Relaxation rate of a kinetically constrained spin chain

In equilibrium the sites of an infinite chain independently hold 0 or 1, with probabilities 1/2 and 1/2. Site i is redrawn at rate 1 in the surroundings 0·00, 0·01, 0·11, 1·01, 1·10, 1·11 (the dot is site i), and is frozen otherwise. Bound the generator's gap Δ.

All bounds are rounded outwards (lower ones down, upper ones up). The percentage width comes from the printed bounds, as does the percentage after “at least”, which is rounded down.

Minus the generator is H = Σhᵢ, where hᵢ = g(1 − average over site i), and the rate g depends on the context, which is written with a dot for that site. A site with 11 on its right is always mobile, so that string can spread to free any site, and only constants are invariant.

On 2 free sites (in parentheses) between fixed ones, the nonzero blocks of H are
0(00,01,10)00 (and 1 more with this spectrum): [[2,−1,−1], [−1,1,0], [−1,0,1]]/2, eigenvalues 0, 1/2, 3/2
0(00,01,10,11)01 (and 3 more with this spectrum): [[2,−1,−1,0], [−1,1,0,0], [−1,0,2,−1], [0,0,−1,1]]/2, characteristic polynomial x(x − 1)(2x² − 4x + 1), eigenvalues 0, (2 − √2)/2, 1, (2 + √2)/2
0(00,01,10,11)11 (and 1 more with this spectrum): [[2,−1,−1,0], [−1,2,0,−1], [−1,0,2,−1], [0,−1,−1,2]]/2, eigenvalues 0, 1 (×2), 2

On 3 free sites, the slowest blocks of H are
0(000,001,010,011,100,101,111)00: [[3,−1,−1,0,−1,0,0], [−1,2,0,0,0,−1,0], [−1,0,1,0,0,0,0], [0,0,0,1,0,0,−1], [−1,0,0,0,2,−1,0], [0,−1,0,0,−1,3,−1], [0,0,0,−1,0,−1,2]]/2, characteristic polynomial x(2x − 1)(x − 1)(8x⁴ − 44x³ + 80x² − 52x + 7), eigenvalues 0, 0.179, 1/2, 1, 1.14, …
1(000,001,010,011,100,101,110,111)00: [[2,−1,−1,0,0,0,0,0], [−1,2,0,0,0,−1,0,0], [−1,0,2,0,0,0,−1,0], [0,0,0,1,0,0,0,−1], [0,0,0,0,1,−1,0,0], [0,−1,0,0,−1,3,0,−1], [0,0,−1,0,0,0,1,0], [0,0,0,−1,0,−1,0,2]]/2, characteristic polynomial x(2x − 1)(x − 1)(2x² − 4x + 1)(4x³ − 14x² + 12x − 1), eigenvalues 0, 0.0932, (2 − √2)/2, 1/2, 1, …

A short certificate, checked exactly, is M = 0.27{h₁,h₂} + 0.32{h₂,h₃} + 0.25{h₃,h₄} + 0.16{h₄,h₅} + 0.28{h₁,h₃} + 0.4{h₂,h₄} + 0.32{h₃,h₅} + 0.5{h₁,h₄} + 0.5{h₂,h₅} + {h₁,h₅} + ΣᵢΣ_P aᵢ(P) Pᵢ ≥ 0, where h = ΣP, with one projector P for each context:
context | a₁, a₂, a₃, a₄, a₅ | 1 − Σa
0·00 | 0.02, 0.1, 0.22, 0.25, 0.21 | 0.2
0·01 | 0.05, 0.2, 0.23, 0.25, 0.07 | 0.2
0·11 | 0.25, 0.23, 0.15, 0.1, 0.07 | 0.2
1·01 | 0.13, 0.3, 0.3, 0.06, 0.01 | 0.2
1·10 | 0.05, 0.09, 0.33, 0.2, 0.13 | 0.2
1·11 | 0.2, 0.25, 0.25, 0.1, 0 | 0.2
The anticommutators have total weight 1 at each distance up to 4, as in H², and farther terms commute and have products ≥ 0. So the translates of M add up to at most H² − 0.2H, and Δ ≥ 0.2.

Upper bounds. A test function Σₓe^(ikx)uₓ gives Δ ≤ f/S, its Dirichlet form over its variance, per site. Below, [w] is 1 where the string w occurs and 0 elsewhere. For u = [100] at k = π, f sums probability × rate × |change|² over one direction of each move that contributes: 00(1→0)00 1/32 × 1/2 × 1; 10(1→0)01 1/32 × 1/2 × 1; 10(1→0)11 1/32 × 1/2 × 1; 1(1→0)01 1/16 × 1/2 × 1. S is the Fourier sum of the covariances at all distances. The best few distinct bounds from each length of string, with k the best multiple of π/2 or π/3 for each u:
u | mean | covariance at distance 0, 1, … | k | S | f | Δ ≤
[0] | 1/2 | 1/4 | 0 | 1/4 | 3/16 | 3/4
[00] | 1/4 | 3/16, 1/16 | 0 | 5/16 | 5/16 | 1
[01] | 1/4 | 3/16, −1/16 | π | 5/16 | 1/4 | 4/5
[000] | 1/8 | 7/64, 3/64, 1/64 | π | 3/64 | 3/64 | 1
[100] | 1/8 | 7/64, −1/64, −1/64 | π | 7/64 | 5/64 | 5/7
[1100] | 1/16 | 15/256, −1/256, −1/256, −1/256 | π | 17/256 | 7/128 | 14/17
[11000] | 1/32 | 31/1024, −1/1024, −1/1024, −1/1024, … | π/3 | 17/512 | 9/256 | 18/17
[110001] | 1/64 | 63/4096, −1/4096, −1/4096, −1/4096, … | π/3 | 67/4096 | 11/512 | 88/67
Optimizing u on 2, 3, 7, 9 sites (2, 4, 64, 256 parameters, 0.3 s) gives Δ ≤ 3/4, 0.582, 0.4545, 0.4530 at k = 0, π, π, π.

Lower bounds. Let εₘ be the least nonzero level of m consecutive terms with the worst fixed boundary. Terms more than 2 apart commute, so their products are ≥ 0, and ‖h‖ ≤ 1. Squaring the block and adding its translates, as Knabe did, then gives Δ ≥ (mεₘ − 2²)/(m − 2), which no length below makes positive. More flexibly, a semidefinite program makes Σᵢⱼhᵢhⱼ/(m − |i − j|) − γΣhᵢ/m + Y⊗1 − 1⊗Y ≥ 0 on the block, where Y acts on the excited states of m − 1 terms, within each class of strings that they connect. Over all translates Y cancels and only distant products are missing, so H² ≥ γH and Δ ≥ γ.
m | largest matrix | εₘ ≥ | that boundary | unknowns in Y | γ | seconds
3 | 8 | 0.0931 | 1…00 | 42 | fails (≈ −0.13) | 0.02
4 | 16 | 0.0930 | 1…00 | 217 | 0.320 | 0.06
5 | 32 | 0.0954 | 0…00 | 960 | 0.433 | 0.3
6 | 64 | 0.0957 | 0…00 | 3968 | 0.4488 | 12
7 | 128 | 0.0957 | 0…00 | – | not run | 0.04
8 | 256 | 0.0957 | 0…00 | – | not run | 0.2

What mattered at m = 5. Each version of that inequality is limited by a worst block state (uncertified), whose products at distance 0, 1, … add up to about the best γ, in units of its energy. With Y = 0 it has 2, 15, 41, 27, 15% of its energy on successive terms, whereas Y forces equal shares.
version | % of its energy in the leading contexts | products by distance | γ
Y = 0 | 0·00: 40, 1·01: 27, 1·10: 23, 0·11: 5, the rest: 5 | 1.000, −0.786, −0.439, 0.043, 0.002 | none
no products beyond distance 2 | 1·01: 45, 0·00: 19, 0·01: 17, 1·10: 13, the rest: 6 | 1.000, −0.275, −0.532 | 0.192
full | 1·01: 43, 0·00: 24, 0·01: 17, 1·10: 8, the rest: 8 | 1.000, −0.209, −0.499, 0.121, 0.020 | 0.433

So 0.4488 ≤ Δ ≤ 0.4530, a width of 0.93% of the upper bound. The level ε₈ ≤ 0.0958, with ≈0, ≈0, <1, 1, 14, 40, 31, 14% of its energy on successive terms, lies at least 78% below Δ: the ends put it inside the bulk gap.